Smearing bounds for a quantum plasma of three species

Point charges Z fill space on a rigid background of charge density −3/(4πr_s³), with Coulomb forces, in Hartree units. We bound the ground-state energy per particle, ε, at r_s = 0.03, 0.3, 1 and 5.

Species | Fixed share | Z | Mass | Statistics
A | 0.3 | 3 | 1 | Bose
B | 0.6 | 4 | 5 | Fermi, four flavours
C | 0.1 | 5 | 8 | Fermi, four flavours

Bounds are rounded outwards (lower ones down, upper ones up), and each species' trial energy is rounded up. Gaps come from the printed numbers.

Following Lieb and Narnhofer, smear each charge over a radius R, with a share Q(y) of it within yR. By Newton's theorem that lowers the repulsion, and with the self-energies Z²α/R added the electrostatic energy is positive. Here α = (1 + ∫₀¹Q²/y² dy)/2. The background costs ZβR²/(2r_s³) more, with β = ∫₀¹y² dQ. The best R = r_s∛(Zα/β) bounds the potential energy by −cZ^(5/3)/r_s, where c = (3/2)∛(α²β).

(a) The density ∝ (1 + y³)(1 − y⁴)/y² has Q = (40/37)y + (10/37)y⁴ − (8/37)y⁵ − (5/37)y⁸, so Q²/y² = 1600/1369 + (800/1369)y³ − (640/1369)y⁴ + (100/1369)y⁶ − (560/1369)y⁷ + (64/1369)y⁸ − (100/1369)y¹⁰ + (80/1369)y¹¹ + (25/1369)y¹⁴. Then 2α = 1 + 1600/1369 + 200/1369 − 128/1369 + 100/9583 − 70/1369 + 64/12321 − 100/15059 + 20/4107 + 5/4107 = 2073206/948717, and β = 40/111 + 20/111 − 40/259 − 4/37 = 72/259. So ∛(α/β) = 1.578 and c ≤ 1.0386.

(b) The density ∝ (1 + y²)(1 − y⁵) has Q = (40/37)y³ + (24/37)y⁵ − (15/37)y⁸ − (12/37)y¹⁰, so Q²/y² = (1600/1369)y⁴ + (1920/1369)y⁶ + (576/1369)y⁸ − (1200/1369)y⁹ − (1680/1369)y¹¹ − (576/1369)y¹³ + (225/1369)y¹⁴ + (360/1369)y¹⁶ + (144/1369)y¹⁸. Then 2α = 1 + 320/1369 + 1920/9583 + 64/1369 − 120/1369 − 140/1369 − 288/9583 + 15/1369 + 360/23273 + 144/26011 = 4001740/3095309, and β = 24/37 + 120/259 − 12/37 − 10/37 = 134/259. So ∛(α/β) = 1.077 and c ≤ 0.9003.

(c) The density ∝ (1 + y²)(1 − y⁵)/y² has Q = (24/25)y + (8/25)y³ − (4/25)y⁶ − (3/25)y⁸, so Q²/y² = 576/625 + (384/625)y² + (64/625)y⁴ − (192/625)y⁵ − (208/625)y⁷ − (48/625)y⁹ + (16/625)y¹⁰ + (24/625)y¹² + (9/625)y¹⁴. Then 2α = 1 + 576/625 + 128/625 + 64/3125 − 32/625 − 26/625 − 24/3125 + 16/6875 + 24/8125 + 3/3125 = 917274/446875, and β = 8/25 + 24/125 − 3/25 − 12/125 = 37/125. So ∛(α/β) = 1.514 and c ≤ 1.0172.

The uniform ball has α = β = 3/5 and c = 9/10, the best of these. Here ⟨Z^(5/3)⟩ = 0.3 × 6.2403 + 0.6 × 10.079 + 0.1 × 14.620 = 9.3815, which one radius for all would raise to ∛(⟨Z²⟩²⟨Z⟩) = ∛(14.8² × 3.8) = 9.4067. Ideal Fermi seas bound the kinetic energy by (0.6 × 0.040669 + 0.1 × 0.0076980)/r_s² = 0.025171/r_s². From above, fermions take the best of a Fermi sea, a polarized one and a polarized determinant of Gaussians on a bcc lattice while bosons take a Bogoliubov state or a bcc crystal of Gaussians. The species are either mixed but independent, or apart in neutral domains, and the table has each one's energy per particle.

r_s | 0.03 | 0.3 | 1 | 5
ε ≥, uniform balls of one radius | −254.3 | −27.95 | −8.441 | −1.693
ε ≥, (a) | −296.9 | −32.20 | −9.719 | −1.948
ε ≥, (b) | −253.6 | −27.88 | −8.421 | −1.689
ε ≥, (c) | −290.2 | −31.53 | −9.518 | −1.908
ε ≥, uniform balls with R ∝ ∛Z | −253.5 | −27.87 | −8.419 | −1.688
A mixed | −35.7 (Bogoliubov) | −4.34 (Bogoliubov) | −2.195 (crystal) | −0.578 (crystal)
B mixed | −59.6 (sea) | −19.33 (crystal) | −6.679 (crystal) | −1.454 (crystal)
C mixed | −139.4 (crystal) | −19.58 (crystal) | −6.231 (crystal) | −1.292 (crystal)
ε ≤, mixed | −60.4 | −14.85 | −5.289 | −1.175
A apart | −53.9 (Bogoliubov) | −6.86 (Bogoliubov) | −2.992 (crystal) | −0.885 (crystal)
B apart | −60.7 (sea) | −21.92 (crystal) | −7.688 (crystal) | −1.685 (crystal)
C apart | −210.3 (crystal) | −36.43 (crystal) | −11.912 (crystal) | −2.513 (crystal)
ε ≤, apart | −73.6 | −18.85 | −6.701 | −1.527
best gap/(0.9⟨Z^(5/3)⟩/r_s) | 64% | 32% | 20% | 9.5%